⁵⁷Fe in the f7/2–p3/2 shell model with a surface delta force

⁵⁷Fe is modelled as six protons and eleven neutrons outside an inert ⁴⁰Ca core, in the finite basis of the orbits 0f7/2 and 1p3/2 at ε = 0 and 2.1 MeV. They interact only through the surface delta force −4πA δ(Ω₁₂), with all radial integrals set to 1 and A = 0.8 MeV for pairs of isospin 0 and 0.5 MeV for isospin 1. Bound the ground-state energy E, the lowest of 1,036 levels.

Bounds are rounded outwards (lower ones down, upper ones up). Gaps come from the printed numbers.

Diagonal elements of the interaction V, in MeV:
f7/2–f7/2, J = 0…7: −2.00, −1.68, −0.48, −0.79, −0.23, −0.75, −0.12, −1.31
f7/2–p3/2, J = 2…5: −1.10, −1.22, −0.10, −2.13 (T = 0) and −1.03, 0, −0.32, 0 (T = 1)
p3/2–p3/2, J = 0…3: −1.00, −0.96, −0.20, −0.96
Between J = 0 pairs in f7/2, p3/2, V ≈ [−2.00, −1.41; −1.41, −1.00].

Average over all determinants of protons (f7/2)⁶, neutrons (f7/2)⁸ (p3/2)³. Pair counts times means of the unrounded V, isospin 0 then 1, are 27·(−1.0667) + 64·(−0.2857) for f7/2–f7/2, 9·(−1.2000) + 33·(−0.2500) for f7/2–p3/2 and 3·(−0.3333) for p3/2–p3/2. With Σε = 6.3, this centroid gives E ≤ −60.83.

H is the sum over 136 pairs of V + (ε₁ + ε₂)/16, whose lowest eigenvalues, with their (J, T), are at least −2.918 (0, 1), −2.792 (3, 0), −2.778 (5, 0) and −2.531 (1, 0). So E ≥ 136·(−2.918) ≥ −396.85. By Sasaki's bound one pair state holds at most (17 − 1)/2 = 8 pairs, so filling the multiplets gives E ≥ 24·(−2.918) + 56·(−2.792) + 56·(−2.778) ≥ −381.96.

Minimizing ⟨H⟩ over two-body density matrices that obey necessary conditions gives a lower bound. Coupled to good angular momentum, the matrix has 30 entries, with ⟨T²⟩ ≥ 35/4. D, Q and G require ⟨O†O⟩ ≥ 0 for O = aa, a†a† and a†a, and T1 and T2 require ⟨O†O + OO†⟩ ≥ 0 for a†a†a† and a†a†a, in blocks labelled by the rank and isospin of O. Where a row's optimum clearly violates a block not yet imposed, one is named. The last row gives up isospin averaging, to fix exactly Z = 6 valence protons.
conditions | blocks, largest size | E ≥ | gap | violated eigenvalue | time
D | 12, 3 | −396.78 | 8074% | G(1, 0): −11 | 20 ms
DQ | 24, 3 | −110.59 | 1111% | G(3, 0): −1.6 | 30 ms
DG | 28, 4 | −80.04 | 367% | Q(3, 0): −0.29 | 40 ms
DQG | 40, 4 | −71.09 | 150% | T2(5/2, 1/2): −0.12 | 60 ms
+T1 | 58, 12 | −71.05 | 149% | T2(5/2, 1/2): −0.12 | 0.1 s
+T2 | 79, 34 | −68.96 | 98% | – | 0.4 s
+sharp Z | 86, 68 | −65.40 | 11% | – | 3 s
From above, Hartree–Fock (0.2 s) gives −62.99 and diagonalization (1,036 states, 0.2 s) gives −64.94. So −65.40 ≤ E ≤ −64.94 MeV, with the lower bound from the +sharp Z row, whose own certificate isn't printed. Gaps to that upper bound are shares of 4.11 MeV, the trial state's gain below the centroid.

In the trial state, the DQG certificate's squares make up its gap of 6.15 MeV (Q 64%, G 36%). Of its 16 G blocks, these matter most. Listed, from unrounded values, are the lowest eigenvalue at the DQ optimum, the MeV lost if the block is dropped, its squares' value in the trial state, and the main transitions in its leading square.
block | eigenvalue | loss | value | transitions
(3, 0) | −1.57 | 3.1 | 1.17 | 42% p3/2→f7/2, 33% f7/2→f7/2, 21% p3/2→p3/2
(5, 0) | −1.20 | 2.8 | 0.57 | 81% p3/2→f7/2, 13% f7/2→p3/2, 6% f7/2→f7/2
(1, 0) | −1.35 | 1.6 | 0.12 | 100% f7/2→f7/2
(2, 0) | −1.27 | 0.53 | 0.34 | 67% p3/2→p3/2, 23% p3/2→f7/2, 10% f7/2→f7/2

The orbits' occupations (uncertified), and the number of pairs in the fullest J = 0 isotriplet, with I the total spin:
optimum | f7/2 | p3/2 | pairs | ⟨I²⟩
DQ | 12.31 | 4.69 | 18.64 | −310.9
DQG | 13.06 | 3.94 | 3.49 | 0.0
+T1 | 12.97 | 4.03 | 3.43 | 0.7
+T2 | 12.71 | 4.29 | 2.92 | 1.9
Hartree–Fock | 13.49 | 3.51 | 2.32 | 14.4
diagonalization | 13.21 | 3.79 | 2.99 | 3.8

With ⟨H⟩ ≤ −64.94 added, the last rung proves that the lowest state has, on average, 12.44 to 13.73 nucleons in f7/2 and 3.27 to 4.56 in p3/2. So f7/2 holds at least 0.27 fewer than the 14 of simple filling.